Barta's bound for the XXZ model on a polyhedron of 6 triangles and 6 quadrilaterals

For 11 spins 1/2, H = Σ (−SᵢˣSⱼˣ − SᵢʸSⱼʸ + 0.5 SᵢᶻSⱼᶻ) over 21 bonds: the path 1–2–…–11, 1–4, 1–10, 2–11, 3–8, 4–7, 4–8, 4–10, 5–10, 6–9, 8–10, 8–11. Bound the lowest energy E with total Sᶻ = 1/2, and the step from E to the lowest energy with Sᶻ = 3/2.

Bounds are rounded outwards (lower ones down, upper ones up) unless marked “about”, and the stars' minima are rounded down. Errors and the step's range come from the printed bounds.

Every exchange element is −1/2, though the graph has odd loops, so E ≥ min Hψ/ψ for any ψ > 0 on the 462 configurations with 5 spins down. If a counts antiparallel bonds, ψ = 1 has Hψ/ψ = 2.625 − 0.75a. As a is at most 18 and averages 21×2×5×6/(11×10) = 126/11, −10.875 ≤ E ≤ −5.965.

Take ψ = tᵃ with t = 1.18. Exchanging an antiparallel bond's spins adds −½t^(the change in a) to the diagonal energy. The worst configuration at each a:
a | configurations | down spins of the worst | Hψ/ψ
18 | 1 | {2,4,6,8,10} | −1.875 − ½(12t⁻³ + 6t⁻⁴) ≥ −7.075
15 | 24 | {2,4,5,8,9} | −1.125 − ½(2 + 6t⁻¹ + 4t⁻² + 2t⁻³ + t⁻⁴) ≥ −6.971
14 | 45 | {2,4,5,8,10} | −0.875 − ½(t⁴ + 2t + 6t⁻¹ + 2t⁻³ + 3t⁻⁴) ≥ −6.950
13 | 60 | {1,3,4,6,8} | −0.625 − ½(2t² + 3t + 2 + 2t⁻¹ + 2t⁻² + t⁻³ + t⁻⁴) ≥ −6.916
12 | 96 | {2,3,4,5,9} | −0.375 − ½(t³ + t² + 2t + 4 + 3t⁻¹ + t⁻²) ≥ −6.703
11 | 84 | {3,4,5,8,9} | −0.125 − ½(t⁴ + 2t³ + 2t + 4 + 2t⁻¹) ≥ −6.765
10 | 78 | {3,4,5,8,10} | 0.125 − ½(2t⁴ + 2t³ + 6t) ≥ −6.997
9 | 56 | {1,2,3,6,9} | 0.375 − ½(t⁴ + 6t³ + 2t²) ≥ −6.916
8 | 18 | {1…5} | 0.625 − ½(t⁵ + 2t⁴ + 2t³ + 2t² + t) ≥ −6.084
So E ≥ −7.075. Raising t worsens the row a = 10, and lowering it a = 18. Numerically, those values of a hold 7.4% and 2.6% of the true state's weight.

For comparison, a star of d bonds with Sᶻ = m has its lowest level at −Δ/4 − ½√((d+1)²/4 + (Δ² − 1)m²) if |m| ≤ (d − 1)/2, where Δ = 0.5 is the zz coupling. Its polarized states, at Δd/4, lie higher. H is half the sum of the stars of 3 and 6 bonds around every site, with the minima −0.125 − 4/4 and −0.125 − ½√(3.5² − 0.75×0.5²), so E ≥ ½(−8×1.125 − 3×1.862) = −7.293.

The eigenvector certifies −6.50901 ≤ E ≤ −6.50900. Barta's and Rayleigh's bounds, each optimized, with parameters counted after symmetry and errors relative to that upper end:
  tᵃ (1 parameter): −7.035 (8.1%) and −6.458 (0.78%)
  a factor per bond and site (5 parameters): −6.876 (5.6%) and −6.483 (0.40%)
  + pairs at distance 2 (9 parameters): −6.685 (2.7%) and −6.5045 (0.069%)
  + all pairs (9 parameters): −6.685 (2.7%) and −6.5045 (0.069%)
Rayleigh's best t is about 1.214, and at its unrounded value Barta's bound is about −7.5.

With 4 spins down, such functions give [−6.092, −5.9388]. So by them alone the step lies between −6.092 + 6.5045 = 0.4125 and −5.9388 + 6.685 = 0.7462. That sector's eigenvector certifies [−5.94325, −5.94324], and the two eigenvectors narrow the difference to [0.56575, 0.56577].